Hydrogen in a spherical cavity: hypervirial bounds

In atomic units, H = −½∇² − 1/r acts in the 3D continuum region r < 5, with ψ = 0 at r = 5. Use moments of the density to locate E, the second level with ℓ = 1, and its force on the wall at r = R = 5, meaning −∂E/∂R at fixed potential. Levels are counted within that sector.

Bounds, including intermediate ones, are rounded outwards (lower ones down, upper ones up). Gaps come from the printed numbers.

With r = 5x and e = 50E, u = r × (radial function) obeys −u″ + Qu = eu, where Q = 2/x² − 10/x. Let ∫u² dx = 1 and w = u′(1)². For g(0) = 0, the commutator with g∂ + ∂g gives ⟨Dg⟩ = g(1)w, where Dg = ½g‴ + 2(e − Q)g′ − Q′g. So
  g = x: w = 2e + 10⟨1/x⟩
  g = x²: w = 4e⟨x⟩ − 4⟨1/x⟩ + 30
  g = x³: w = 6e⟨x²⟩ − 5 + 50⟨x⟩
  g = x⁴: w = 8e⟨x³⟩ + 70⟨x²⟩
  g = x⁵: w = 10e⟨x⁴⟩ + 14⟨x²⟩ + 90⟨x³⟩
  g = x⁶: w = 12e⟨x⁵⟩ + 40⟨x³⟩ + 110⟨x⁴⟩
  g = x⁷: w = 14e⟨x⁶⟩ + 81⟨x⁴⟩ + 130⟨x⁵⟩
  g = x⁸: w = 16e⟨x⁷⟩ + 140⟨x⁵⟩ + 150⟨x⁶⟩
If Dg > 0 inside and g(1) ≤ 0, the two sides have opposite signs, so no level has that e. Dg is linear in e, so checking two energies excludes all between. The windows below are placed knowing the levels, from local-energy bounds.

g = x + 2x² − 147x³ + 644x⁴ − 1070x⁵ + 779x⁶ − 209x⁷ has g(1) = 0 and
  x·Dg = e(2x + 8x² − 882x³ + 5152x⁴ − 10700x⁵ + 9348x⁶ − 2926x⁷) + 2 + 795x − 7350x² + 30100x³ − 65140x⁴ + 68761x⁵ − 27170x⁶.
At e = 9 that is 2 + 813x − 7278x² + 22162x³ − 18772x⁴ − 27539x⁵ + 56962x⁶ − 26334x⁷, which stays above 0.54 on 0 < x < 1, coming closest near x = 0.65.
At e = 16 that is 2 + 827x − 7222x² + 15988x³ + 17292x⁴ − 102439x⁵ + 122398x⁶ − 46816x⁷, which stays above 0.91 on 0 < x < 1, coming closest near x = 0.27.
This excludes 9 ≤ e ≤ 16.

g = x − 3x² + 67x³ − 838x⁴ + 3568x⁵ − 7163x⁶ + 7490x⁷ − 3964x⁸ + 842x⁹ has g(1) = 0 and
  x·Dg = e(2x − 12x² + 402x³ − 6704x⁴ + 35680x⁵ − 85956x⁶ + 104860x⁷ − 63424x⁸ + 15156x⁹) + 22 − 425x + 3350x² − 8708x³ + 34600x⁴ − 181240x⁵ + 418740x⁶ − 409360x⁷ + 143140x⁸.
At e = 20 that is 22 − 385x + 3110x² − 668x³ − 99480x⁴ + 532360x⁵ − 1300380x⁶ + 1687840x⁷ − 1125340x⁸ + 303120x⁹, which stays above 1.3 on 0 < x < 1, coming closest near x = 0.62.
At e = 25 that is 22 − 375x + 3050x² + 1342x³ − 133000x⁴ + 710760x⁵ − 1730160x⁶ + 2212140x⁷ − 1442460x⁸ + 378900x⁹, which stays above 0.81 on 0 < x < 1, coming closest near x = 0.72.
This excludes 20 ≤ e ≤ 25.

Local-energy bounds show that the second level is the only one between e = 25 and 63, with the next Δ ≈ 56.1 higher. For each degree of g, linear programs extend chains of excluded windows inwards from those two values until the steps become small, each aimed part of the way to the known level and checked exactly. On what is left, any g with g(1) = 1 puts w between the extremes of Dg.
degree | new windows | e ≥ | e ≤ | gap/Δ | w ≥ | w ≤ | seconds
4 | 0 | 25 | 63 | 0.68 | – | – | 0.05
6 | 0 | 25 | 63 | 0.68 | – | – | 0.06
8 | 0 | 25 | 63 | 0.68 | – | – | 0.09
10 | 6 | 32 | 63 | 0.55 | – | – | 0.3
12 | 20 | 34.7 | 36.1 | 0.025 | 94.4 | 97.3 | 0.7
14 | 18 | 35.352 | 35.445 | 0.0017 | 95.75 | 95.95 | 0.8
16 | 16 | 35.3853 | 35.3878 | 4.5e-5 | 95.8259 | 95.8309 | 0.9
The best of these give 0.707706 ≤ E ≤ 0.707756, and the force w/(2R³) = w/250 lies between 0.383303 and 0.383324.

The eigenfunction has e ≈ 35.39, ⟨1/x⟩ ≈ 2.506, ⟨x⟩ ≈ 0.5359 and ⟨x²⟩ ≈ 0.3487 (uncertified), so the first relation reads w ≈ 70.78 + 25.06 ≈ 95.8.